Partition function of an Ising ferromagnet on the Heawood graph

Spins σ = ±1 on sites a to n have H = −ΣJσσ′ over 21 bonds.
J = 1: ab, af, an, bc, bk, cd, ch, de, dm, ef, ej, fg, gh, gl, hi, ij, in, jk, kl, lm, mn
Bound ln Z at kT = 3.

Bounds are rounded outwards (lower ones down, upper ones up), and the gaps between them come from the printed numbers.

As a trial state, keep only the tree af, bc, bk, cd, ch, ej, fg, gl, ij, jk, kl, lm, mn. Correlations multiply along it, with t = tanh(1/3) = 0.3215, so the other bonds' J⟨σσ⟩ are: ab via fglk, t⁵; an via fglm, t⁵; de via cbkj, t⁵; dm via cbkl, t⁵; ef via jklg, t⁵; gh via lkbc, t⁵; hi via cbkj, t⁵; in via jklm, t⁵. Gibbs–Bogoliubov adds (8t⁵)/T to 14 ln 2 + 13 ln cosh(1/3), so ln Z ≥ 10.422.

If a random tree contains each bond with probability ρ, then H is the mean of tree models with couplings J/ρ, and convexity bounds ln Z from above. With the two trees
af, bc, bk, cd, ef, ej, gh, gl, hi, ij, jk, lm, mn
ab, an, ch, de, dm, ef, fg, hi, ij, in, jk, kl, mn
equally likely, ln Z ≤ 14 ln 2 + 8 ln cosh(2/3) + 5 ln cosh(1/3) ≤ 11.637. Over all 50,421 spanning trees, ρ is the effective resistance: 13/21 on every bond. That gives 11.505.

Any n sites can hold Σρ ≤ n − 1, and within that limit the best ρ evens out |J|/ρ. The densest part is the whole graph, with Σ|J| = 21 for 13 tree bonds. So ln Z ≤ 14 ln 2 + 13 ln cosh(7/13) ≤ 11.505, whatever the signs.

Splitting Z by the relative signs of some spins merges them into one, which feels the sum of their fields. Each line bounds one branch's ln Z with its own best ρ, after any constant ΣJσσ′/T among the merged spins.
a = c: field 2b + d + f + h + n; 13 ln 2 + ln cosh(2/3) + 11 ln cosh(19/33) ≤ 10.9490
a = −c: field −d + f − h + n; 13 ln 2 + 11 ln cosh(6/11) + ln cosh(1/3) ≤ 10.6266
a = c = e: field 2b + 2d + 2f + h + j + n; 12 ln 2 + 3 ln cosh(2/3) + 8 ln cosh(5/8) ≤ 10.411
a = c = −e: field 2b + h − j + n; 12 ln 2 + ln cosh(2/3) + 8 ln cosh(13/24) + 2 ln cosh(1/3) ≤ 9.755
a = −c = e: field 2f − h + j + n; 12 ln 2 + ln cosh(2/3) + 8 ln cosh(13/24) + 2 ln cosh(1/3) ≤ 9.755
a = −c = −e: field −2d − h − j + n; 12 ln 2 + ln cosh(2/3) + 8 ln cosh(13/24) + 2 ln cosh(1/3) ≤ 9.755
a = c = e = i: field 2b + 2d + 2f + 2h + 2j + 2n; 11 ln 2 + 10 ln cosh(7/10) ≤ 9.898
a = c = e = −i: field 2b + 2d + 2f; 11 ln 2 + 3 ln cosh(2/3) + 4 ln cosh(1/2) + 3 ln cosh(1/3) ≤ 8.892
a = c = −e = i: field 2b + 2h + 2n; 11 ln 2 + 3 ln cosh(2/3) + 4 ln cosh(1/2) + 3 ln cosh(1/3) ≤ 8.892
a = c = −e = −i: field 2b − 2j; 11 ln 2 + 3 ln cosh(2/3) + 7 ln cosh(1/3) ≤ 8.629
a = −c = e = i: field 2f + 2j + 2n; 11 ln 2 + 3 ln cosh(2/3) + 4 ln cosh(1/2) + 3 ln cosh(1/3) ≤ 8.892
a = −c = e = −i: field 2f − 2h; 11 ln 2 + 3 ln cosh(2/3) + 7 ln cosh(1/3) ≤ 8.629
a = −c = −e = i: field −2d + 2n; 11 ln 2 + 3 ln cosh(2/3) + 7 ln cosh(1/3) ≤ 8.629
a = −c = −e = −i: field −2d − 2h − 2j; 11 ln 2 + 3 ln cosh(2/3) + 4 ln cosh(1/2) + 3 ln cosh(1/3) ≤ 8.892
The table sums Z over these branches and those of further splits, giving each its own retuned tree for the lower bound. The spins are picked greedily for the upper bound, in an untimed search. Gaps are relative to ln Z − 14 ln 2, which by enumeration is 1.180.
spins merged | ln Z ≥ | ln Z ≤ | gap | time
ac | 10.470 | 11.494 | 87% | 0.1 s
ace | 10.597 | 11.350 | 64% | 0.2 s
acei | 10.756 | 11.094 | 29% | 0.3 s
aceig | 10.788 | 11.089 | 26% | 0.6 s
aceigk | 10.851 | 10.963 | 9.5% | 0.6 s
aceigkm | 10.883 | 10.884 | 0.085% | 0.2 s

Of 28 rings of 6 bonds, none is frustrated. Enumeration gives the levels −21 (×2), −15 (×28), −13 (×42), −11 (×84), … and ln Z = 10.884. Bethe's choice ρ = 1 gives 10.850, which the bounds already show to be too low. At other temperatures, without branching, ln Z is bounded as follows.
T | tree ≥ | exact | reweighted ≤
12 | 9.74 | 9.78 | 9.83
6 | 9.88 | 9.99 | 10.17
3/2 | 14.85 | 15.13 | 16.13
3/4 | 28.69 | 28.70 | 28.87